The bottom of a frustrated band on an infinite decorated chain of four sites per cell

The operator cᵢ† puts a particle on site i. H is the sum of h over all shifts of the site numbers by multiples of 4. Enclose the lowest one-particle energy E₀ for
  (a) h = (−2c₁†c₃ − 2c₁†c₄ − c₂†c₃ + c₃†c₅ − c₄†c₅ − c₄†c₇ + c₄†c₈ + h.c.) + 2c₁†c₁ − c₂†c₂ − c₃†c₃
  (b) h = (c₁†c₃ + c₁†c₄ + c₂†c₃ + c₃†c₅ − c₄†c₅ − c₄†c₇ − c₄†c₈ + h.c.) + c₁†c₁ + c₂†c₂ − c₃†c₃ + c₄†c₄
  (c) h = (−c₁†c₃ − c₁†c₄ + c₂†c₃ − c₃†c₅ + c₄†c₅ − c₄†c₇ − c₄†c₈ + h.c.) + c₁†c₁ + 2c₄†c₄
  (d) h = (−c₁†c₃ − c₁†c₄ − c₂†c₃ − c₃†c₅ − c₄†c₅ + 2c₄†c₇ − c₄†c₈ + h.c.) − c₁†c₁ − c₃†c₃

Bounds, including intermediate ones, are rounded outwards (lower ones down, upper ones up). Percentages come from the rounded numbers as printed.

(a) For amplitudes that gain a phase z = exp(ik) per cell, H becomes
  [2, 0, −2 + z⁻¹, −2 − z⁻¹]
  [0, −1, −1, 0]
  [−2 + z, −1, −1, −z⁻¹]
  [−2 − z, 0, −z, z + z⁻¹]
Making every hopping negative can only lower E₀, as replacing ψ by |ψ| shows. The least ratio Hψ/ψ of any positive ψ is then a lower bound (Barta). With all hoppings negative and z = 1, (7, 2, 8, 9) goes to (−37, −10, −40, −47), so E₀ ≥ −37/7 ≥ −5.29.

With the true signs, and x = cos k in [−1, 1], the leading minors of H + 3.7 are
  5.7
  15.39
  10.8x + 22.353 ≥ 11.553, least at x = −1
  43.2x² + 43.306x + 14.2661 ≥ 3.4130, least at x ≈ −0.501
The last is never negative and the others are positive, so by Sylvester's criterion E₀ ≥ −3.7. But det(H + 3.6) = 41.6x² + 37.312x + 5.1616 is −3.1072 at x = −0.4, so a level lies below −3.6.

Hence −3.7 ≤ E₀ ≤ −3.6, a gap of 2.8% of the upper bound's depth below the spectrum's mean (at 0). Numerically (uncertified) E₀ ≈ −3.6500, so the lower bound has 50% of the slack.

(b) Now H(z) is
  [1, 0, 1 + z⁻¹, 1 − z⁻¹]
  [0, 1, 1, 0]
  [1 + z, 1, −1, −z⁻¹]
  [1 − z, 0, −z, 1 − z − z⁻¹]
With all hoppings negative and z = 1, (7, 2, 9, 8) goes to (−27, −7, −33, −31), so E₀ ≥ −31/8 ≥ −3.88.

With the true signs, the leading minors of H + 2.9 are
  3.9
  15.21
  −7.8x + 17.199 ≥ 9.399, least at x = 1
  −51.998x + 54.6461 ≥ 2.6481, least at x = 1
So E₀ ≥ −2.9. But det(H + 2.8) = −46.384x + 44.5296 is −1.8544 at x = 1, so a level lies below −2.8.

Hence −2.9 ≤ E₀ ≤ −2.8, a gap of 3.0% of the upper bound's depth below the spectrum's mean (at 1/2). Numerically E₀ ≈ −2.8434, so the lower bound has 57% of the slack.

(c) Now H(z) is
  [1, 0, −1 − z⁻¹, −1 + z⁻¹]
  [0, 0, 1, 0]
  [−1 − z, 1, 0, −z⁻¹]
  [−1 + z, 0, −z, 2 − z − z⁻¹]
With all hoppings negative and z = 1, (8, 3, 9, 8) goes to (−26, −9, −27, −25), so E₀ ≥ −13/4 = −3.25.

With the true signs, the leading minors of H + 2.2 are
  3.2
  7.04
  −4.4x + 7.888 ≥ 3.488, least at x = 1
  −26.576x + 27.2096 ≥ 0.6336, least at x = 1
So E₀ ≥ −2.2. But det(H + 2.1) = −23.142x + 21.1911 is −1.9509 at x = 1, so a level lies below −2.1.

Hence −2.2 ≤ E₀ ≤ −2.1, a gap of 3.5% of the upper bound's depth below the spectrum's mean (at 3/4). Numerically E₀ ≈ −2.1774, so the upper bound has 77% of the slack.

(d) Now H(z) is
  [−1, 0, −1 − z⁻¹, −1 − z⁻¹]
  [0, 0, −1, 0]
  [−1 − z, −1, −1, 2z⁻¹]
  [−1 − z, 0, 2z, −z − z⁻¹]
With all hoppings negative and z = 1, (8, 2, 8, 9) goes to (−42, −8, −44, −50), so E₀ ≥ −50/9 ≥ −5.56.

With the true signs, the leading minors of H + 4 are
  3
  12
  −8x + 25 ≥ 17, least at x = 1
  48x² − 72x + 30 ≥ 3, least at x = 0.75
So E₀ ≥ −4. But det(H + 3.9) = 46.8x² − 64.038x + 20.3261 is −1.5685 at x = 0.7, so a level lies below −3.9.

Hence −4 ≤ E₀ ≤ −3.9, a gap of 2.9% of the upper bound's depth below the spectrum's mean (at −1/2). Numerically E₀ ≈ −3.9357, so the lower bound has 64% of the slack.